One electron on the bare nuclei of CH₃F₃Si (SMILES FC(F)(F)[SiH3])

The 8 nuclei of CH₃F₃Si are fixed by this idealized Z-matrix, in bohr and degrees:
F1
C2 F1 2.57
F3 C2 2.57 F1 106.8
F4 C2 2.57 F1 106.8 F3 −114
Si5 C2 3.44 F1 112 F3 123
H6 Si5 2.82 C2 113 F1 180
H7 Si5 2.82 C2 113 F1 60
H8 Si5 2.82 C2 113 F1 −60
One nonrelativistic electron in ℝ³ has H = −½Δ − Σ Zᵢ/rᵢ in atomic units. We enclose the deepest levels of this ion, CH₃F₃Si⁴⁹⁺.

Bounds are rounded outwards (lower ones down, upper ones up). Percentages come from the printed numbers.

Near a nucleus Z, the other 7 attract by Φ + U₁ + U₂ + …, where the multipole Uₗ has the angular mean square (Mₗrˡ)²/(2l+1), so M₁ is the field. Its 1s level should be near e = −Z²/2 − Φ. Distances are shown rounded, but all sums use them unrounded.
F1: Φ = 6/2.57 + 2×9/4.13 + 14/5.01 + 1/7.42 + 2×1/6.04 ≈ 9.959, so e ≈ −50.459. The fields, 0.91 from C2, 0.56 from Si5, 0.53 from F3, 0.53 from F4 and 3 more, combine to M₁ = 2.23; M₂ = 0.518 and M₃ = 0.143.
F3 and F4: Φ = 2×9/4.13 + 6/2.57 + 14/5.01 + 2×1/6.05 + 1/7.42 ≈ 9.958, so e ≈ −50.458. The fields at F3, 0.91 from C2, 0.56 from Si5, 0.53 from F1, 0.53 from F4 and 3 more, combine to M₁ = 2.23; M₂ = 0.518 and M₃ = 0.143.
Si5: Φ = 3×9/5.01 + 6/3.44 + 3×1/2.82 ≈ 8.201, so e ≈ −106.201. The fields, 0.51 from C2, 0.36 from F1, 0.36 from F3, 0.36 from F4 and 3 more, combine to M₁ = 1.31; M₂ = 0.253 and M₃ = 0.084.

Cutting space into disjoint balls and their exterior, with Neumann conditions, lowers every level. For a nucleus alone in a ball of radius d, the slopes of hydrogen's regular s and p solutions at Zd give floors, in units of Z²: Si (d = 1) has its first two levels above −0.501×196 and −0.127×196; F (d = 1.1) has its first two levels above −0.501×81 and −0.142×81; C (d = 0.7) has no level under −0.522×36; H (d = 0.6) has no level under −2.557. In C2's ball the others attract by at most Σ Z/(distance − 0.7) ≈ 3×9/1.87 + 14/2.74 + 3×1/4.53, which rounds up to 20.3. The exterior's potential is harmonic, so it is lowest on some ball's surface. For each ball, here are that attraction, the floors under its first two levels, and the floor under the potential on its surface.
ball | others | first | second | surface
F1, F3, F4 | 14.2 | −54.8 | −25.8 | −22.4
C2 | 20.3 | −39.1 | – | −28.9
Si5 | 10.9 | −109.1 | −35.8 | −24.9
H6 (the worst H) | 12.8 | −15.4 | – | −14.5
So at most 4 levels lie under ρ = −39.1, set by C2's first level, and the ground energy is at least −109.1, against −1250 for the united atom. The balls tried give no ρ a full hartree above the 1s levels of C, so those aren't enclosed.

With that count, Temple's lower bound lies about σ²/(−39.1 − e) under the energy of a trial function with variance σ². A plain 1s has σ² ≈ M₁²/Z² + 9M₂²/2Z⁴ + 45M₃²/Z⁶. The factor 1 + Σ Uₗ(1/(lZ²) + r/((l+1)Z)), over l ≤ L, cancels those multipoles and gains about 9M₁²/4Z⁴ + 15M₂²/2Z⁶ + 525M₃²/8Z⁸.
F1: σ² ≈ 2.23²/81 + 0.518²/1458 + 0.143²/11810 ≈ 0.062, and with every remainder bounded it is at most 0.062, costing 0.062/11.4 = 0.0054. Polarizing gains 0.0017 + 3.8×10⁻⁶ + 3.1×10⁻⁸, and leaves σ² ≤ 0.00029, 2.5×10⁻⁵, 2.2×10⁻⁵ for L = 1, 2, 3.
F3 and F4: σ² ≈ 2.23²/81 + 0.518²/1458 + 0.143²/11810 ≈ 0.062, and with every remainder bounded it is at most 0.062, costing 0.062/11.4 = 0.0054. Polarizing gains 0.0017 + 3.8×10⁻⁶ + 3.1×10⁻⁸, and leaves σ² ≤ 0.00029, 2.5×10⁻⁵, 2.2×10⁻⁵ for L = 1, 2, 3.
Si5: σ² ≈ 1.31²/196 + 0.253²/8537 + 0.084²/167323 ≈ 0.0088, and with every remainder bounded it is at most 0.0088, costing 0.0088/67.1 = 0.00013. Polarizing gains 0.00010 + 6.4×10⁻⁸ + 3.1×10⁻¹⁰, and leaves σ² ≤ 8.6×10⁻⁶, 1.2×10⁻⁷, 7.3×10⁻⁸ for L = 1, 2, 3.

Lehmann's method treats the 4 functions together: if (H−λ)(H−ρ) is negative on the span of m of them, m levels lie between λ and ρ. Terms between sites are bounded by Cauchy–Schwarz. This and Ritz's upper bounds take 0.4 s of interval arithmetic. The table has each level's enclosure without polarization, its widths before rounding as L grows, and the best enclosure.
level | near | L=0 | widths at L=1, 2, 3 | best | width/Φ
1 | Si5 | [−106.20076, −106.20062] | 1×10⁻⁷, 2×10⁻⁹, 9×10⁻¹⁰ | [−106.200722187, −106.200722185] | 2×10⁻⁸%
2 | F1 | [−50.4644, −50.4588] | 3×10⁻⁵, 2×10⁻⁶, 2×10⁻⁶ | [−50.460577, −50.460574] | 3×10⁻⁵%
3 | F3/F4 | [−50.4636, −50.4580] | 3×10⁻⁵, 2×10⁻⁶, 2×10⁻⁶ | [−50.459802, −50.459799] | 3×10⁻⁵%
4 | F3/F4 | [−50.4636, −50.4580] | 3×10⁻⁵, 2×10⁻⁶, 2×10⁻⁶ | [−50.459802, −50.459799] | 3×10⁻⁵%

F3 and F4, 4.13 apart, have an element of H − e of at most 2×10⁻⁹ between their functions. Levels 3 and 4 aren't resolved, and differ by at most 3.0×10⁻⁶. Only the rounding of the Z-matrix makes Φ differ within {F1, F3, F4}, which symmetry would make equivalent. To more digits F1's e is in [−50.4588582, −50.4588581], so level 2 lies between 0.00171 and 0.00172 below it. The balls' −109.1 was 2.7% too low.